Choosing N-representability conditions beyond P, Q and G: 6 electrons in 6 orbitals of the singlet B1=C[C]1

The singlet C₂HB (SMILES B1=C[C]1, with its heavy atoms numbered from the left). Bond lengths in Å: B–C2 1.40; C2–C3 1.49; B–C3 1.48. We keep 6 electrons in 6 localized RHF/def2-SVP orbitals, and freeze the other 12. Filled in the mean field: 1 = σ(B–C2–C3), 2 = sp(C3), 3 = π(B–C2–C3). Empty: 4 = π*(C2–C3), 5 = π*(B–C2), 6 = σ*(C2–C3).

H = Σ h_pq E_pq + ½ Σ (pq|rs)(E_pq E_rs − δ_qr E_ps), where E_pq = a_p†a_q + b_p†b_q, and a and b annihilate up and down electrons. Our bounds are for this finite model, defined by these rounded integrals, with h_pq = h_qp, (pq|rs) = (qp|rs) = (rs|pq) and all others zero. Repulsion integrals under 10 were replaced by their mean field. All energies are in millihartree.
h11 = −3177, h22 = −2481, h33 = −2362, h44 = −2314, h55 = −1781, h66 = −2184, h12 = −100, h16 = 126, h26 = 114, h34 = 196, h35 = 189, h45 = 45
(11|11) = 668, (11|22) = 408, (11|33) = 456, (11|44) = 466, (11|55) = 396, (11|66) = 605, (22|22) = 610, (22|33) = 326, (22|44) = 485, (22|55) = 264, (22|66) = 459, (33|33) = 417, (33|44) = 396, (33|55) = 391, (33|66) = 434, (44|44) = 518, (44|55) = 332, (44|66) = 495, (55|55) = 440, (55|66) = 368, (66|66) = 615
(12|12) = 23, (13|13) = 42, (14|14) = 19, (15|15) = 16, (16|16) = 131, (23|23) = 14, (24|24) = 62, (26|26) = 38, (34|34) = 89, (35|35) = 86, (36|36) = 18, (45|45) = 38, (46|46) = 32, (56|56) = 11
(11|26) = −44, (11|34) = −12, (11|35) = −64, (11|45) = −23, (22|12) = 28, (22|16) = −96, (22|34) = −109, (22|35) = −24, (22|45) = 30, (33|16) = 24, (33|26) = −21, (33|34) = 19, (33|35) = −33, (33|45) = −22, (44|12) = 13, (44|16) = −61, (44|26) = −11, (44|34) = −79, (44|35) = −41, (55|12) = −18, (55|16) = 41, (55|26) = −15, (55|34) = 49, (55|35) = 18, (66|16) = −15, (66|26) = −32, (66|34) = −30, (66|35) = −77, (66|45) = −24
(12|16) = −18, (12|26) = −18, (12|34) = −15, (12|35) = −10, (13|15) = −19, (13|24) = −20, (13|46) = 29, (13|56) = −12, (14|24) = 16, (14|36) = 16, (14|46) = −13, (15|46) = −14, (15|56) = 10, (16|34) = 80, (16|35) = −33, (16|45) = −44, (23|24) = −27, (24|25) = 11, (24|46) = −19, (26|35) = 12, (34|35) = −19, (34|45) = −38, (35|45) = 47, (36|56) = −12

How cheaply can we bound the energy E of the lowest singlet to within 0.7? The variational 2-RDM (two-electron reduced density matrix) lower bound, or bootstrap, is a semidefinite program. Its unknowns are the one- and two-body moments (expectation values), and it minimizes ⟨H⟩ under conditions that the true state meets. The moments that it finds, the minimizer, need not be those of any state. They can be taken real, and averaged over spin rotations and the changes of orbitals' signs that leave H unchanged. We start with the sum rules ⟨N⟩ = 6, ⟨E_pq N⟩ = 6⟨E_pq⟩ and ⟨S²⟩ = 0, and with ⟨O†O⟩ ≥ 0 for every O that removes two electrons (the P condition), adds two (Q) or moves one (G). At each step we try further conditions, going on to larger ones, up to a limit, if none gains much. We shortlist them by their results, and from that list keep the cheapest that meets the target, or else the cheapest that gains at least nine tenths as much as the best.

For orbital 1, say, α1 = a1†a1, β1 = b1†b1, α1′ = 1 − α1, n1 = E11, m1 = 2 − n1, S1 is its spin, and z1, s1 and d1 project on zero, single and double occupation. A configuration lists the number of electrons in each orbital. The upper bound comes from a trial state, here the lowest singlet eigenvector, at −9791.99. Its main configurations, with their weights rounded down, are 222000 95.6%, 220020 1.0%, 220200 0.89%, 202200 0.86%, 121101 0.66%, 022002 0.31%. Numbers are computed in floating point unless they are called proved. Proved bounds are rounded outwards. Unproved energies and gains can be off by 1 in their last digit, as we round them so that they add up. Working uses the printed numbers, an expectation value given without working uses the unrounded moments, and a 0 may be a small number rounded.

Step 1. P, Q and G give −9801.68, which leaves a gap of 9.69. We show a few of the moments, rounded, in units of 10⁻⁴. We mostly pick ones that differ a lot from the trial state's, or that a test below depends on.
moment | meaning | trial state | minimizer
d6 | σ*(C2–C3) doubly occupied | 40 | 71
z3 | π(B–C2–C3) empty | 218 | 271
m2m3 | holes in sp(C3) times holes in π(B–C2–C3) | 15 | 440
m2n5 | holes in sp(C3) times electrons in π*(B–C2) | 29 | 457
m3n5 | holes in π(B–C2–C3) times electrons in π*(B–C2) | 477 | 822
n5n6 | electrons in π*(B–C2) times electrons in σ*(C2–C3) | 22 | 318
E41E63 | electrons from σ(B–C2–C3) to π*(C2–C3) and from π(B–C2–C3) to σ*(C2–C3) | 321 | −58
Against the trial state, the minimizer changes the terms of H that move no electrons by +11.9. Among the others, it saves most on moving two electrons from σ(B–C2–C3) and π(B–C2–C3) to π*(C2–C3) and σ*(C2–C3) (−5.5), then a pair from π(B–C2–C3) to π*(B–C2) (−4.6), then a pair from σ(B–C2–C3) to σ*(C2–C3) (−3.4).
With K = n4 + n5 + n6 electrons excited, ⟨K(K − 1)⟩/⟨K⟩ would be 1 for double excitations alone. It is 1.05 in the trial state and 2.55 in the minimizer, whose excitations come in larger bunches.

To find the numbered tests, we scan thousands of simple inequalities at the minimizer, and pick a few that it breaks, favouring short ones with a large estimated gain. For contrast, we sometimes add one that it meets.

(1) An odd number of electrons in π(B–C2–C3), π*(B–C2) and σ*(C2–C3) leaves a net spin. With Y = m3 − n5 + n6 − 1 and T = S3 + S5 − S6, Y + 2Tz is odd, so its square is at least 1, and averaging over rotations gives 3Y² + 4T² ≥ 3.
⟨Y²⟩ = ⟨1 − m3 + 3 n5 − n6 + 2 z3 + 2 d5 + 2 d6 − 2 m3n5 + 2 m3n6 − 2 n5n6⟩ = 10000 − 580 + 3(423) − 217 + 2(271) + 2(187) + 2(71) − 2(822) + 2(212) − 2(318) = 9674
⟨T²⟩ = ⟨¾ s3 + ¾ s5 + ¾ s6 + 2 S3·S5 − 2 S3·S6 − 2 S5·S6⟩ = ¾(38) + ¾(48) + ¾(76) + 2(−11) − 2(33) − 2(−7) = 47.5
⟨3Y² + 4T² − 3⟩ = 3(9674) + 4(47.5) − 30000 = −788, which is impossible. The trial state gives 474. Mixing in 788/1262 ≈ 62% of the trial state would repair it, so alone it can close at most that much of the gap.

(2) The spin of σ*(C2–C3) can couple to π(B–C2–C3) only while that holds one electron, and S3·S6 is −¾ in a singlet and ¼ in a triplet. So S3·S6 ≤ ¼ s3.
⟨¼ s3 − S3·S6⟩ = ¼(38) − 33 = −23.5, which is impossible. The trial state gives 6.4. So alone it can close at most 23.5/29.9 ≈ 79% of the gap.

(3) W = 2 S1·S6 + S4·S6 vanishes unless σ*(C2–C3) has an unpaired electron. If only orbital 1 has one too, W ≥ −3/2, and if only 4 has, W ≥ −¾. If both have, W is ¾ in the quartet and −¾ ± ½√3 in the doublets. So, rounding down, W ≥ −(13/8) s6.
⟨(13/8) s6 + 2 S1·S6 + S4·S6⟩ = (13/8)(76) + 2(−60) + (−38) = −34.5, which is impossible. The trial state gives 12.6. So alone it can close at most 34.5/47.1 ≈ 73% of the gap.

Erdahl's T1 condition is ⟨O†O + OO†⟩ ≥ 0 for any sum O of products of three annihilators. The three-body terms cancel. T2 is like T1, but for products of a creator followed by two annihilators. Braces limit O to some orbitals. Three sets in braces give the orbitals for each of O's three factors. Doublet or quartet limits O to that spin. We can ask that a few orbitals have a positive reduced density matrix, with only the electron numbers and spins that the other orbitals can complete. Its higher moments are new unknowns, shared with any other condition on those orbitals.
A condition's cost is its number of Lagrange multipliers: one for an equation or inequality, and r(r + 1)/2 for each spin block with r rows, which makes 2034 for P, Q and G. Its least eigenvalue is that of its matrix at the current minimizer, in the moments' units, with a row for each distinct product of operators. Its gain is the rise in the bound when we add it and solve again. A density matrix has a row for each allowed state. Higher moments are chosen to make the least eigenvalue as large as possible, even where kept conditions share them.
To search for good orbitals for a type of condition, we estimate the gains of many choices, solve with up to three of the most promising, and list the best. Other candidates may just take the orbitals of a numbered test. In all we solve with 19 conditions, and list 10.
condition | cost | least eigenvalue | gain
(3) alone | 1 | – | 0.29
(2) alone | 1 | – | 0.27
(1) alone | 1 | – | 0.38
T2 on {3,6} | 39 | −31 | 0.18
quartet T1 on {1,2,3,4,6} | 55 | −36 | 1.44
density matrix of {3,4,5} | 105 | −8.9 | 2.33
density matrix of {1,4,6} | 105 | −2.5 | 1.23
density matrix of {3,5,6} | 105 | −3.8 | 0.95
T1 on {2,3,4,5} | 220 | −93 | 2.34
doublet T2 on {1,2,6}†{3,5}{3,4,5} | 300 | −97 | 2.45
We keep the density matrix of {3,4,5}, and the gap falls to 7.36.

Step 2.
moment | meaning | trial state | minimizer
z1 | σ(B–C2–C3) empty | 35 | 61
m1m2 | holes in σ(B–C2–C3) times holes in sp(C3) | 4 | 294
m2n6 | holes in sp(C3) times electrons in σ*(C2–C3) | 28 | 301
S3·S6 | spin correlation of π(B–C2–C3) and σ*(C2–C3) | 15 | 37
E41E63 | electrons from σ(B–C2–C3) to π*(C2–C3) and from π(B–C2–C3) to σ*(C2–C3) | 321 | −105
⟨K(K − 1)⟩/⟨K⟩ is 1.99, against 1.05 in the trial state.

(4) An odd number of electrons in sp(C3), π*(C2–C3) and σ*(C2–C3) leaves a net spin. With Y = m2 − n4 − n6 + 1 and T = S2 − S4 − S6, Y + 2Tz is odd, so 3Y² + 4T² ≥ 3.
⟨Y²⟩ = ⟨1 + 3 m2 − n4 − n6 + 2 z2 + 2 d4 + 2 d6 − 2 m2n4 − 2 m2n6 + 2 n4n6⟩ = 10000 + 3(297) − 516 − 207 + 2(141) + 2(215) + 2(70) − 2(537) − 2(301) + 2(207) = 9758
⟨T²⟩ = ⟨¾ s2 + ¾ s4 + ¾ s6 − 2 S2·S4 − 2 S2·S6 + 2 S4·S6⟩ = ¾(15) + ¾(86) + ¾(68) − 2(−4) − 2(11) + 2(−36) ≈ 41
⟨3Y² + 4T² − 3⟩ = 3(9758) + 4(41) − 30000 = −562, which is impossible. The trial state gives 437.

(5) The spin of σ(B–C2–C3) can't pair fully with π(B–C2–C3) and σ*(C2–C3) at once. They have spin j ≤ 1, and its product with a spin ½ is at least −(j + 1)/2. So S1·(S3 + S6) ≥ −s1.
⟨s1 + S1·S3 + S1·S6⟩ = 84 + (−47) + (−55) = −18, which is impossible. The trial state gives 6.9. So alone it can close at most 18/24.9 ≈ 72% of the gap.

(6) The spin of π(B–C2–C3) can couple to σ*(C2–C3) only while that holds one electron. So S3·S6 ≤ ¼ s6.
⟨¼ s6 − S3·S6⟩ = ¼(68) − 37 = −20, which is impossible. The trial state gives 6.4.

We solve with 15 conditions, and list 9.
condition | cost | least eigenvalue | gain
(5) alone | 1 | – | 0.12
(6) for every choice of orbitals | 30 | – | 0.33
T1 on {1,4,6} | 37 | −20 | 0.35
T2 on {3,6} | 39 | −20 | 0.06
density matrix of {2,4,6} | 105 | −3.4 | 0.34
density matrix of {1,2,4} | 105 | −6.2 | 1.17
quartet T1 | 210 | −31 | 2.50
doublet T2 on {1,2,6}†{3,5}{3,4,5} | 300 | −64 | 1.71
doublet T2 on {1,2,4,5}†{1,4}{2,4} | 406 | −68 | 1.10
We keep quartet T1, and the gap falls to 4.86.

Step 3.
moment | meaning | trial state | minimizer
z3 | π(B–C2–C3) empty | 218 | 261
m1m2 | holes in σ(B–C2–C3) times holes in sp(C3) | 4 | 209
m2n6 | holes in sp(C3) times electrons in σ*(C2–C3) | 28 | 243
S3·S4 | spin correlation of π(B–C2–C3) and π*(C2–C3) | −46 | −22
E61² | a pair from σ(B–C2–C3) to σ*(C2–C3) | −1144 | −1339
⟨K(K − 1)⟩/⟨K⟩ is 1.95, against 1.05 in the trial state.

(7) This tests the amplitude for moving two electrons from σ(B–C2–C3) and π*(C2–C3) to π(B–C2–C3) and σ*(C2–C3) with the T2 operators u = b3†a1a3, v = b4†a1a4, w = b4†a3a6 and x = b6†a3a5, writing (u,v) for ⟨u†v + vu†⟩.
(u,u) = ⟨α1α3β3′ + α1′α3′β3⟩ = ⟨½ m3 − z3 + ⅔ S1·S3⟩ = ½(576) − 261 + ⅔(−29) ≈ 7.7
(v,v) = ⟨α1α4β4′ + α1′α4′β4⟩ = ⟨½ n4 − d4 + ⅔ S1·S4⟩ = ½(492) − 213 + ⅔(18) = 45
(w,w) = ⟨α3β4′α6 + α3′β4α6′⟩ = ⟨½ n6 + ¼ m3n4 − ¼ m3n6 − ¼ n4n6 + ⅓ S3·S4 + ⅓ S3·S6 + ⅓ S4·S6⟩ = ½(206) + ¼(639) − ¼(184) − ¼(200) + ⅓(−22) + ⅓(22) + ⅓(−17) ≈ 161
(x,x) = ⟨α3α5β6′ + α3′α5′β6⟩ = ⟨½ n5 − ¼ m3n5 + ¼ m3n6 − ¼ n5n6 + ⅓ S3·S5 + ⅓ S3·S6 + ⅓ S5·S6⟩ = ½(349) − ¼(637) + ¼(184) − ¼(191) + ⅓(−11) + ⅓(22) + ⅓(−23) = 9.5
(u,v) = ⟨−a3†b4†b3a4⟩ = ⟨⅔ S3·S4⟩ = ⅔(−22) ≈ −14.7
(u,w) = ⟨a6†b3†b4a1⟩ = ⟨⅙ E31E64 + ⅓ E61E34⟩ = ⅙(−228) + ⅓(284) ≈ 57
(u,x) = ⟨a1†b6†b3a5⟩ = ⟨⅙ E13E65 + ⅓ E63E15⟩ = ⅙(14) + ⅓(8) = 5
(v,w) = ⟨a3†a6†a4a1⟩ = ⟨⅙ E31E64 − ⅙ E61E34⟩ = ⅙(−228) − ⅙(284) ≈ −85
(v,x) = 0
(w,x) = ⟨−a6†b6†b4a5⟩ = ⟨−½ E64E65⟩ = −½(25) = −12.5
For O = 2u − v − w − x, (O,O) = 4(7.7) + 45 + 161 + 9.5 − 4(−14.7) − 4(57) − 4(5) + 2(−85) + 2(0) + 2(−12.5) ≈ −138, which is impossible. The trial state gives 93. So alone it can close at most 138/231 ≈ 60% of the gap.

T2′ extends T2 by letting each of its two squares add its own single annihilators, on any of the same orbitals, to O.
We solve with 26 conditions, and list 11.
condition | cost | least eigenvalue | gain
(7) alone | 1 | – | 0.19
(7) with any coefficients | 10 | −21 | 0.22
T1 on {1,2,6} | 37 | −11 | 0.11
density matrix of {1,2,4} | 105 | −4.2 | 0.56
doublet T2 on {1,2,6}†{3,5}{3,4,5} | 300 | −38 | 0.49
T2 on {1,2,4} | 423 | −35 | 0.31
doublet T2 on {1,2,3,4,6}†{1}{4,5,6} | 465 | −22 | 0.40
T2′ on {1,2,4} | 606 | −42 | 0.34
density matrix of {1,3,4,6} | 860 | −1.3 | 1.63
T1 on {1,2,3,4,6} | 875 | −52 | 1.54
T2′ on {1,2,3,6}†{4,6}{1,4,6} | 981 | −17 | 0.74
We keep the density matrix of {1,3,4,6}, and the gap falls to 3.23.

Step 4.
moment | meaning | trial state | minimizer
m1m2 | holes in σ(B–C2–C3) times holes in sp(C3) | 4 | 165
m1n5 | holes in σ(B–C2–C3) times electrons in π*(B–C2) | 19 | 162
m2n6 | holes in sp(C3) times electrons in σ*(C2–C3) | 28 | 200
n5n6 | electrons in π*(B–C2) times electrons in σ*(C2–C3) | 22 | 167
E61² | a pair from σ(B–C2–C3) to σ*(C2–C3) | −1144 | −1231
Against the trial state, the minimizer changes the terms of H that move no electrons by +6.5. Among the others, it saves most on moving a pair from σ(B–C2–C3) to σ*(C2–C3) (−1.1), then two electrons from σ(B–C2–C3) and π(B–C2–C3) to π*(C2–C3) and σ*(C2–C3) (−1.1), then two electrons from sp(C3) and π(B–C2–C3) to π*(B–C2) and σ*(C2–C3) (−0.9).
⟨K(K − 1)⟩/⟨K⟩ is 1.56, against 1.05 in the trial state.

(8) This tests the amplitude for moving two electrons from σ(B–C2–C3) and π(B–C2–C3) to π*(C2–C3) and σ*(C2–C3) with the T1 operators u = b1a3a5, v = a1b3a5 and w = a4a5b6.
(u,u) = ⟨β1α3α5 + β1′α3′α5′⟩ = ⟨½ n5 + ¼ m1m3 − ¼ m1n5 − ¼ m3n5 − ⅓ S1·S3 − ⅓ S1·S5 + ⅓ S3·S5⟩ = 15
(v,v) = ⟨α1β3α5 + α1′β3′α5′⟩ = ⟨½ n5 + ¼ m1m3 − ¼ m1n5 − ¼ m3n5 − ⅓ S1·S3 + ⅓ S1·S5 − ⅓ S3·S5⟩ = 38
(w,w) = ⟨α4α5β6 + α4′α5′β6′⟩ = ⟨1 − ½ n4 − ½ n5 − ½ n6 + ¼ n4n5 + ¼ n4n6 + ¼ n5n6 + ⅓ S4·S5 − ⅓ S4·S6 − ⅓ S5·S6⟩ = 9595
(u,v) = ⟨−a1†b3†b1a3⟩ = ⟨⅔ S1·S3⟩ = −18
(u,w) = ⟨a4†b6†b1a3⟩ = ⟨⅙ E41E63 + ⅓ E61E43⟩ = −489
(v,w) = ⟨−a4†b6†b3a1⟩ = ⟨−⅓ E41E63 − ⅙ E61E43⟩ = 189
For O = 20u + 5v + w, (O,O) = 400(15) + 25(38) + 9595 + 200(−18) + 40(−489) + 10(189) = −4725, which is impossible. The trial state gives 2560. So alone it can close at most 4725/7285 ≈ 65% of the gap.

(9) This tests the amplitude for moving an electron from π*(C2–C3) to π*(B–C2) with the T2 operators u = b4†a1a6, v = b5†a1a6, w = b6†a1a4 and x = b6†a1a5.
(u,u) = ⟨α1β4′α6 + α1′β4α6′⟩ = ⟨½ n6 + ¼ m1n4 − ¼ m1n6 − ¼ n4n6 + ⅓ S1·S4 + ⅓ S1·S6 + ⅓ S4·S6⟩ = 9
(v,v) = ⟨α1β5′α6 + α1′β5α6′⟩ = ⟨½ n6 + ¼ m1n5 − ¼ m1n6 − ¼ n5n6 + ⅓ S1·S5 + ⅓ S1·S6 + ⅓ S5·S6⟩ = 15
(w,w) = ⟨α1α4β6′ + α1′α4′β6⟩ = ⟨½ n4 − ¼ m1n4 + ¼ m1n6 − ¼ n4n6 + ⅓ S1·S4 + ⅓ S1·S6 + ⅓ S4·S6⟩ = 231
(x,x) = ⟨α1α5β6′ + α1′α5′β6⟩ = ⟨½ n5 − ¼ m1n5 + ¼ m1n6 − ¼ n5n6 + ⅓ S1·S5 + ⅓ S1·S6 + ⅓ S5·S6⟩ = 135
(u,v) = ⟨b5†b4α1′ − b5†b4α6⟩ = ⟨⅓ E54m1 − ⅓ E54n6 − ⅙ E51E14 − ⅙ E64E56⟩ = −10
(u,w) = ⟨−a6†b6†b4a4⟩ = ⟨−½ E64²⟩ = −42
(u,x) = ⟨−a6†b6†b4a5⟩ = ⟨−½ E64E65⟩ = −11
(v,w) = ⟨−a6†b6†b5a4⟩ = ⟨−½ E64E65⟩ = −11
(v,x) = ⟨−a6†b6†b5a5⟩ = ⟨−½ E65²⟩ = −27
(w,x) = ⟨a5†a4 − a5†a4α1′ − a5†a4β6⟩ = ⟨½ E54 − ⅙ E54m1 − ⅓ E54n6 − ⅙ E51E14 − ⅙ E64E56⟩ = −62
For O = 4u + 3v + w + x, (O,O) = 16(9) + 9(15) + 231 + 135 + 24(−10) + 8(−42) + 8(−11) + 6(−11) + 6(−27) + 2(−62) = −371, which is impossible. The trial state gives 196. So alone it can close at most 371/567 ≈ 65% of the gap.

(10) An orbital that is empty or doubly occupied acts as a spin ½ (Anderson's pseudospin), which adding a pair flips. W = ¼[(n1 − 1)(n2 − 1) + (E12² + E21²)] is a product of the pseudospins of σ(B–C2–C3) and sp(C3). It is ¼ or −¾ if neither is singly occupied, and otherwise 0. So W ≤ ¼(1 − s1).
⟨¼(1 − s1) − W⟩ = ⟨¼ m2 + ½ z1 − ¼ m1m2 − ½ E21²⟩ = ¼(286) + ½(48) − ¼(165) − ½(56) = 26.25, so it holds. The trial state gives 48.

We solve with 15 conditions, and list 8.
condition | cost | least eigenvalue | gain
(8) alone | 1 | – | 0.08
(9) alone | 1 | – | 0.15
density matrix of {1,2} | 15 | 2.7 | 0.00
doublet T2 on {1,6}†{1,6}{3,4,5} | 300 | −13 | 0.15
T2 on {1,2,6} | 423 | −16 | 0.10
density matrix of {1,2,4,6} | 860 | −0.80 | 1.00
density matrix of {1,4,5,6} | 860 | −0.75 | 0.78
T1 on {1,2,3,4,6} | 875 | −30 | 0.87
We keep the density matrix of {1,2,4,6}, and the gap falls to 2.23.

Step 5.
moment | meaning | trial state | minimizer
m1n6 | holes in σ(B–C2–C3) times electrons in σ*(C2–C3) | 217 | 245
m2n5 | holes in sp(C3) times electrons in π*(B–C2) | 29 | 132
m3n6 | holes in π(B–C2–C3) times electrons in σ*(C2–C3) | 101 | 131
S2·S5 | spin correlation of sp(C3) and π*(B–C2) | 0 | −28
E62E53 | electrons from sp(C3) to σ*(C2–C3) and from π(B–C2–C3) to π*(B–C2) | −413 | −791
⟨K(K − 1)⟩/⟨K⟩ is 1.37, against 1.05 in the trial state.

(11) This tests the amplitude for moving two electrons from sp(C3) and π*(B–C2) to π(B–C2–C3) and σ*(C2–C3) with the T1 operators u = a1b3a6, v = a1a3b6, w = a1b5a6 and x = a1a2b5.
(u,u) = ⟨α1β3α6 + α1′β3′α6′⟩ = ⟨½ n6 + ¼ m1m3 − ¼ m1n6 − ¼ m3n6 − ⅓ S1·S3 + ⅓ S1·S6 − ⅓ S3·S6⟩ = 10
(v,v) = ⟨α1α3β6 + α1′α3′β6′⟩ = ⟨½ n6 + ¼ m1m3 − ¼ m1n6 − ¼ m3n6 + ⅓ S1·S3 − ⅓ S1·S6 − ⅓ S3·S6⟩ = 30
(w,w) = ⟨α1β5α6 + α1′β5′α6′⟩ = ⟨½ m1 − ¼ m1n5 − ¼ m1n6 + ¼ n5n6 − ⅓ S1·S5 + ⅓ S1·S6 − ⅓ S5·S6⟩ = 9
(x,x) = ⟨α1α2β5 + α1′α2′β5′⟩ = ⟨½ n5 + ¼ m1m2 − ¼ m1n5 − ¼ m2n5 + ⅓ S1·S2 − ⅓ S1·S5 − ⅓ S2·S5⟩ = 129
(u,v) = ⟨−a3†b6†b3a6⟩ = ⟨⅔ S3·S6⟩ = 11
(u,w) = ⟨−b5†b3α1′ + b5†b3α6⟩ = ⟨−⅓ E53m1 + ⅓ E53n6 + ⅙ E51E13 + ⅙ E63E56⟩ = 5
(u,x) = ⟨−a6†b3†b5a2⟩ = ⟨−⅙ E32E65 − ⅓ E62E35⟩ = −32
(v,w) = ⟨−a6†b5†b6a3⟩ = ⟨−⅙ E53n6 − ⅓ E63E56⟩ = −3
(v,x) = ⟨a3†b6†b5a2⟩ = ⟨⅓ E32E65 + ⅙ E62E35⟩ = 13
(w,x) = ⟨a6†a2α1′ − a6†a2β5⟩ = ⟨⅙ E62m1 − ⅓ E62n5 + ⅙ E61E12 − ⅙ E52E65⟩ = 3
For O = 4u − 2v − 2w + x, (O,O) = 16(10) + 4(30) + 4(9) + 129 − 16(11) − 16(5) + 8(−32) + 8(−3) − 4(13) − 4(3) = −155, which is impossible. The trial state gives 158.

(12) This tests the amplitude for moving a pair from π*(C2–C3) to σ*(C2–C3) with the T2 operators u = b4†a1a6, v = b5†a1a6, w = b5†a2a6 and x = b6†a1a4.
(u,u) = ⟨α1β4′α6 + α1′β4α6′⟩ = ⟨½ n6 + ¼ m1n4 − ¼ m1n6 − ¼ n4n6 + ⅓ S1·S4 + ⅓ S1·S6 + ⅓ S4·S6⟩ = 12
(v,v) = ⟨α1β5′α6 + α1′β5α6′⟩ = ⟨½ n6 + ¼ m1n5 − ¼ m1n6 − ¼ n5n6 + ⅓ S1·S5 + ⅓ S1·S6 + ⅓ S5·S6⟩ = 12
(w,w) = ⟨α2β5′α6 + α2′β5α6′⟩ = ⟨½ n6 + ¼ m2n5 − ¼ m2n6 − ¼ n5n6 + ⅓ S2·S5 + ⅓ S2·S6 + ⅓ S5·S6⟩ = 62
(x,x) = ⟨α1α4β6′ + α1′α4′β6⟩ = ⟨½ n4 − ¼ m1n4 + ¼ m1n6 − ¼ n4n6 + ⅓ S1·S4 + ⅓ S1·S6 + ⅓ S4·S6⟩ = 237
(u,v) = ⟨b5†b4α1′ − b5†b4α6⟩ = ⟨⅓ E54m1 − ⅓ E54n6 − ⅙ E51E14 − ⅙ E64E56⟩ = −10
(u,w) = ⟨−a1†b5†b4a2⟩ = ⟨−⅓ E12E54 − ⅙ E52E14⟩ = 11
(u,x) = ⟨−a6†b6†b4a4⟩ = ⟨−½ E64²⟩ = −42
(v,w) = ⟨−a2†a1β5 + a2†a1α6⟩ = ⟨−⅓ E21n5 + ⅙ E21n6 − ⅙ E51E25 − ⅙ E61E26⟩ = 1
(v,x) = ⟨−a6†b6†b5a4⟩ = ⟨−½ E64E65⟩ = −6
(w,x) = 0
For O = 5u + 3v − w + x, (O,O) = 25(12) + 9(12) + 62 + 237 + 30(−10) − 10(11) + 10(−42) − 6(1) + 6(−6) − 2(0) = −165, which is impossible. The trial state gives 214.

We solve with 19 conditions, and list 12.
condition | cost | least eigenvalue | gain
(11) with any coefficients | 10 | −6.4 | 0.05
(12) with any coefficients | 10 | −5.1 | 0.04
T1 on {1}{2,6}{3,5} | 46 | −9.9 | 0.06
doublet T2 on {1,6}†{3,5}{1,2,6} | 300 | −8.7 | 0.08
T2 on {4,5,6}†{1,2}{4,6} | 378 | −5.3 | 0.05
T2 on {2,4,5} | 423 | −6.4 | 0.02
density matrix of {1,4,5,6} | 860 | −0.53 | 0.48
T1 on {1,3,4,5,6} | 875 | −16 | 0.43
T1 on {1,2,3,4,6} | 875 | −11 | 0.26
T2 on {1,4,5,6}†{1,6}{3,4,5,6} | 2236 | −13 | 0.24
all of T1 | 2695 | −32 | 1.16
T2′ on {1,4,5,6} | 2928 | −15 | 0.17
We keep all of T1, and the gap falls to 1.07.

Step 6.
moment | meaning | trial state | minimizer
m2 | holes in sp(C3) | 208 | 234
n5 | electrons in π*(B–C2) | 256 | 280
m2n5 | holes in sp(C3) times electrons in π*(B–C2) | 29 | 62
E61² | a pair from σ(B–C2–C3) to σ*(C2–C3) | −1144 | −1180
E61E43 | electrons from σ(B–C2–C3) to σ*(C2–C3) and from π(B–C2–C3) to π*(C2–C3) | −1528 | −1571

We solve with 10 conditions, and list 6.
condition | cost | least eigenvalue | gain
density matrix of {1,4,5,6} | 860 | −0.04 | 0.05
density matrix of {1,2,3,4} | 860 | −0.03 | 0.12
T2 on {1,2,3,4} | 2380 | 4.5 | 0.00
T2 on {1,3,4,5,6}†{1,5,6}{1,3,4,6} | 6085 | −1.8 | 0.01
T2 on {1,2,3,5,6} | 9150 | −2.5 | 0.04
T2′ on {1,2,3,4,5,6}†{1,3,4,5,6}{1,3,4,5,6} | 15033 | −12 | 0.59
The last addition has cut the gain of the density matrix of {1,4,5,6} from 0.48 to 0.05. We keep T2′ on {1,2,3,4,5,6}†{1,3,4,5,6}{1,3,4,5,6}, and the gap falls to 0.48.

These six additions cost 19763, and meet the target. Leaving out each addition in turn would lose 0.00, 0.00, 0.01, 0.01, 0.09 and 0.59. So all of T1, the costliest that the target can spare, could now be dropped, which would save 2695 and leave a gap of 0.57. For comparison, P, Q and G would leave 1.73 with all of T1 at a cost of 2695, or 0.15 with all of T2′ at a cost of 30201.

For the conditions that we kept, the Lagrange multipliers write H as a constant plus terms with nonnegative expectation values (a sum-of-squares certificate, too long to print). Rounding them and the trial state, checking in exact arithmetic and rounding the result outwards proves −9792.47 ≤ E ≤ −9791.98.
Evaluating the certificate in the trial state shows where the remaining gap is, rounded so as to add up: 0.04 in P, 0.03 in Q, 0.11 in G, 0.01 in the density matrix of {1,3,4,6}, 0.01 in the density matrix of {1,2,4,6}, 0.10 in all of T1 and 0.18 in T2′ on {1,2,3,4,5,6}†{1,3,4,5,6}{1,3,4,5,6}. The other conditions have under 0.01 each.